A Delsarte–Yudin test of an eigenspace embedding of the Tutte–Coxeter graph as a ground state of −r on S⁹

N = 30 classical particles lie on the unit sphere in ℝ¹⁰, and r is the chord between two. The energy E sums −r over all 435 pairs, and E₀ is its minimum. The candidate is the vertices of the Tutte–Coxeter graph, which is distance-regular with intersection array {3, 2, 2, 2; 1, 1, 1, 3}, projected on the eigenspace 0 of its adjacency matrix and normalized.

Bounds are rounded outwards (lower ones down, upper ones up). Unlike other decimals, differences from a bound (also as percentages) use its printed value.

A vertex has 3, 6, 12, 8 others at graph distances 1, 2, 3, 4. The eigenvalue equation for the inner products t_i at distance i reads 3t₁ = 0, 1 + 2t₂ = 0, t₁ + 2t₃ = 0, t₂ + 2t₄ = 0, so they are 0, −1/2, 0, 1/4. Their squares sum to 3 over all vertices, which confirms the dimension 30/3 = 10.

With t = x·y = 1 − r²/2, a pair has f(t) = −(2 − 2t)^(1/2). The zonal polynomials of S⁹ are P₁ = t, P₂ = (10t² − 1)/9, P₃ = (4t³ − t)/3, P₄ = (56t⁴ − 24t² + 1)/33, P₅ = (224t⁵ − 140t³ + 15t)/99, … Decimals are calculated from unrounded values, and then rounded.
t | partners n | f | P₂ | P₃ | P₄ | P₅
−1/2 | 6 | −1.732051 | 1/6 | 0 | −1/22 | 1/33
0 | 15 | −1.414214 | −1/9 | 0 | 1/33 | 0
1/4 | 8 | −1.224745 | −1/24 | −1/16 | −3/352 | 19/1056
So E/N = ½ Σ n f = −20.7017. The candidate's structure factors S_k = 1 + Σ n P_k are S₁ = 0, S₂ = 0, S₃ = 1/2, S₄ = 49/44, S₅ = 175/132, so it's a 2-design. Any configuration's S_k are sums of squares, and for h = Σ c_k P_k,
2E/N = 30c₀ − h(1) + Σ n (f − h) + Σ_(k≥1) c_k S_k.
A bound needs h ≤ f and c₁, c₂, … ≥ 0.

Interpolating f at its own −1/2, −1/2, 0, 0, 1/4, 1/4 gives Newton coefficients −1.732051, 0.5773503, 0.1166484, 0.05243228, 0.03712558, 0.03118346, and h = −1.395059 + 0.7322805 P₁ + 0.1821126 P₂ + 0.08178564 P₃ + 0.03565955 P₄ + 0.01378197 P₅. It proves E₀/N ≥ −20.7512, and misses the candidate by (c₃S₃ + c₄S₄ + c₅S₅)/2 ≈ 0.050.

In an ideal 3-design, the 29 partners would have Σt = −1, Σt² = 2, Σt³ = −1. Gauss quadrature puts them at the roots of 19t² + 9t − 1, that is at −0.5666, 0.0929, with weights 5.6, 23.4. Let h touch f nearby. The divided differences of f at −4/7, −4/7, 1/7, 1/7 are
order 0: −1.772811, −1.772811, −1.309307, −1.309307
order 1: 0.5640761, 0.6489045, 0.7637626
order 2: 0.1187597, 0.1608014
order 3: 0.05885838
Newton's products expand as
t + 4/7 = 4/7 + P₁
(t + 4/7)² = 209/490 + (8/7) P₁ + (9/10) P₂
(t + 4/7)²(t − 1/7) = 183/3430 + (81/196) P₁ + (9/10) P₂ + (3/4) P₃
So h = −1.396686 + 0.7241256 P₁ + 0.1598563 P₂ + 0.04414379 P₃. The slack f − h = (t + 4/7)²(t − 1/7)² f⁽⁴⁾(ξ)/24 is nonnegative, like every derivative of f. Hence E₀/N ≥ (30c₀ − h(1))/2 ≈ (30 × (−1.396686) − (−0.46856))/2, and
−20.7161 ≤ E₀/N ≤ −20.7017.

These bounds differ by 0.0144, which is 3.0% of the 0.477 saved over random positions. Of the slack, 1.2% comes from t = −1/2, 12.3% from t = 0, 9.2% from t = 1/4 and 77.3% from S₃. The candidate is not a ground state: numerical descent reaches a verified E/N ≤ −20.7117, which is below the candidate's E/N by 0.0100, or 69% of the gap. So −20.7161 ≤ E₀/N ≤ −20.7117.

Lower degrees give −20.86 (degree 1, contacts at −0.034) and −20.738 (degree 2, contacts at −1, 0.036).